Ground-state bootstrap of a chain of quartic oscillators

On the whole of ℝ⁴, with ħ = 1, H = ½(p_x² + p_y² + p_z² + p_w²) + V and
  V = 0.5(x² + y² + z² + w²) + 0.1(x⁴ + y⁴ + z⁴ + w⁴) + 0.5[(x² − y²)² + (z² − w²)²] + 2yz + 0.5x².
Bound the ground energy E₀ on both sides.

Bounds, including derived ones, are rounded outwards (lower ones down, upper ones up). Widths and growth factors come from the printed numbers, and keep two significant digits.

Expanded, V = 0.6x⁴ − x²y² + 0.6y⁴ + 0.6z⁴ − z²w² + 0.6w⁴ + x² + 0.5y² + 2yz + 0.5z² + 0.5w². The ground state is invariant under w → −w, x → −x and (y, z) → (−y, −z). The partial derivatives of V are
  V_x = 2.4x³ − 2xy² + 2x
  V_y = −2x²y + 2.4y³ + y + 2z
  V_z = 2.4z³ − 2zw² + 2y + z
  V_w = −2z²w + 2.4w³ + w
Stationarity, ⟨[H, O]⟩ = 0, gives
  O = xp_x: ⟨p_x²⟩ = 2.4⟨x⁴⟩ − 2⟨x²y²⟩ + 2⟨x²⟩
  O = yp_y: ⟨p_y²⟩ = −2⟨x²y²⟩ + 2.4⟨y⁴⟩ + ⟨y²⟩ + 2⟨yz⟩
  O = zp_z: ⟨p_z²⟩ = 2.4⟨z⁴⟩ − 2⟨z²w²⟩ + 2⟨yz⟩ + ⟨z²⟩
  O = wp_w: ⟨p_w²⟩ = −2⟨z²w²⟩ + 2.4⟨w⁴⟩ + ⟨w²⟩
  O = yp_z − zp_y: 2⟨x²yz⟩ − 2.4⟨y³z⟩ + 2.4⟨yz³⟩ − 2⟨yzw²⟩ + 2⟨y²⟩ − 2⟨z²⟩ = 0
So E₀ = ⟨ε⟩, with ε = 1.8x⁴ − 3x²y² + 1.8y⁴ + 1.8z⁴ − 3z²w² + 1.8w⁴ + 2x² + y² + 4yz + z² + w².

Every state has ⟨O†O⟩ ≥ 0, and the ground state also has ⟨O†[H, O]⟩ ≥ 0, as O cannot lower its energy. For O = ∂_x + W, with a polynomial W, these are ⟨P⟩ ≥ 0 and ⟨N⟩ ≥ 0, where
  P = xV_x + W² − W_x, N = ½V_xx − 2WV_x + 0.5|∇W|², and likewise in the other variables.

From below:
  O = ∂_x + 1.1x: P₁ = 2.4x⁴ − 2x²y² + 3.21x² − 1.1
  O = ∂_y + 1.2y + 0.9z: P₂ = −2x²y² + 2.4y⁴ + 2.44y² + 4.16yz + 0.81z² − 1.2
  O = ∂_z + 0.9y + 1.1z: P₃ = 2.4z⁴ − 2z²w² + 0.81y² + 3.98yz + 2.21z² − 1.1
  O = ∂_w + 0.8w: P₄ = −2z²w² + 2.4w⁴ + 1.64w² − 0.8
  ε − 0.5P₁ − 0.5P₂ − 0.5P₃ − 0.5P₄ = 0.6x⁴ − x²y² + 0.6y⁴ + 0.6z⁴ − z²w² + 0.6w⁴ + 0.395x² − 0.625y² − 0.07yz − 0.51z² + 0.18w² + 2.1
This equals 1.63 + vᵀGv, where the positive pivots of G's Gaussian elimination show that it is a sum of squares:
  v = (w², z², yz, y², x², 1), G = [0.6, −0.5, 0, 0, 0, 0.09; −0.5, 0.6, 0, −0.02, 0, −0.255; 0, 0, 0.04, 0, 0, −0.035; 0, −0.02, 0, 0.6, −0.5, −0.3125; 0, 0, 0, −0.5, 0.6, 0.1975; 0.09, −0.255, −0.035, −0.3125, 0.1975, 0.47], pivots ≈ 0.60, 0.18, 0.040, 0.60, 0.18, 0.029
Hence E₀ ≥ 1.63.

From above:
  O = ∂_x + 2.4x: N₅ = −11.52x⁴ + 9.6x²y² − 6x² − y² + 3.88
  O = ∂_y + 3.2y: N₆ = 12.8x²y² − 15.36y⁴ − x² − 2.8y² − 12.8yz + 5.62
  O = ∂_z + 3.3z: N₇ = −15.84z⁴ + 13.2z²w² − 13.2yz − 3z² − w² + 5.945
  O = ∂_w + 2.9w: N₈ = 11.6z²w² − 13.92w⁴ − z² − 2.2w² + 4.705
  −ε − 0.28N₅ − 0.16N₆ − 0.15N₇ − 0.2N₈ = 1.4256x⁴ − 1.736x²y² + 0.6576y⁴ + 0.576z⁴ − 1.3z²w² + 0.984w⁴ − 0.16x² − 0.272y² + 0.028yz − 0.35z² − 0.41w² − 3.81835
This equals −4.9 + Σ vᵀGv:
  v = (w², z², y², x², 1), G = [0.984, −0.65, 0, 0, −0.205; −0.65, 0.576, 0, 0, −0.185; 0, 0, 0.6576, −0.868, −0.146; 0, 0, −0.868, 1.4256, −0.08; −0.205, −0.185, −0.146, −0.08, 1.08165], pivots ≈ 0.98, 0.15, 0.66, 0.28, 0.041
  v = (z, y), G = [0.02, 0.014; 0.014, 0.02], pivots ≈ 0.020, 0.010
Hence E₀ ≤ 4.9.

Give weight 1 to x, y, z and w and weight 2 to each momentum. Both conditions, for all O up to a total weight, and stationarity, for products of two such O, form a semidefinite program in the moments. Its least and greatest ⟨H⟩ bound E₀, and its duals are checked exactly. The width between the bounds is relative to the zero-point energy, E₀ − min V ≈ 2.89.

constraints | free moments | lower | upper | width | seconds
⟨V⟩ with position moments only | 19 | −0.2084 | none | — | 0.06
weight 2, without ⟨O†[H, O]⟩ ≥ 0 | 18 | 1.77 | none | — | 0.09
weight 2 (19 operators) | 18 | 1.77 | 4.79 | 1.0 | 0.1
weight 3 (55 operators) | 56 | 2.668 | 2.83 | 0.056 | 0.5
weight 4 (140 operators) | 138 | 2.67971 | 2.6853 | 0.0019 | 6
weight 5 (316 operators) | 322 | 2.6799709 | 2.679995 | 8.3×10⁻⁶ | 110

Trial states give E₀ ≤ 2.85 (Hartree product) and E₀ ≤ 2.6799748 (15 oscillator states a variable). The bootstrap's upper bound passes the first at weight 3.

With constraints left out at weight 3, each bound's distance from the opposite end of the best interval, [2.6799709, 2.6799748], grows by the factor in brackets:

restriction | lower | upper
no O above weight 2 mixes variables | 2.56 (×10) | 3.06 (×2.5)
no O above weight 2 mixes three variables | 2.667 (×1.1) | 2.83 (×1.0)
⟨O†O⟩ only without momenta | 0.99 (×140) | 3.96 (×8.5)
no O of weight 3 acts on y | 2.42 (×22) | 3.08 (×2.7)
no O of weight 3 acts on z | 2.41 (×23) | 3.10 (×2.8)

The same constraints bound other means. The further columns are uncertified.

mean of | certified at weight 3 | a loose optimum at weight 2, without ⟨O†[H, O]⟩ ≥ 0 | Hartree product state
x² | [0.280, 0.303] | 0.44 | 0.28
y² | [0.36, 0.49] | 0.87 | 0.32
z² | [0.36, 0.51] | 0.94 | 0.32
w² | [0.320, 0.365] | 0.63 | 0.32
x²y² | [0.116, 0.175] | 0.38 | 0.089
z²w² | [0.139, 0.230] | 0.59 | 0.10
y²w² | [0.120, 0.210] | 0.55 | 0.10
x⁴ | [0.228, 0.267] | 0.19 | 0.22
p_x² | [0.859, 0.907] | 0.57 | 0.90

O = y − 0.87z + 0.06x²y − 0.01x²z − 0.12y³ has zero mean, ⟨O[H, O]⟩ ≤ 0.7923 and ⟨O²⟩ ≥ 0.7844, so E₁ − E₀ ≤ 1.011 (diagonalization gives 0.819). The variance of x is at least 0.28, so the dipole sum rule makes its polarizability at least 4 × 0.28² ≥ 0.313. The harmonic approximation min V + ½Σω, with min V ≈ −0.208 and ω ≈ 0.41, 1.08, 1.41, 2.45, gives 2.467, which is provably too low.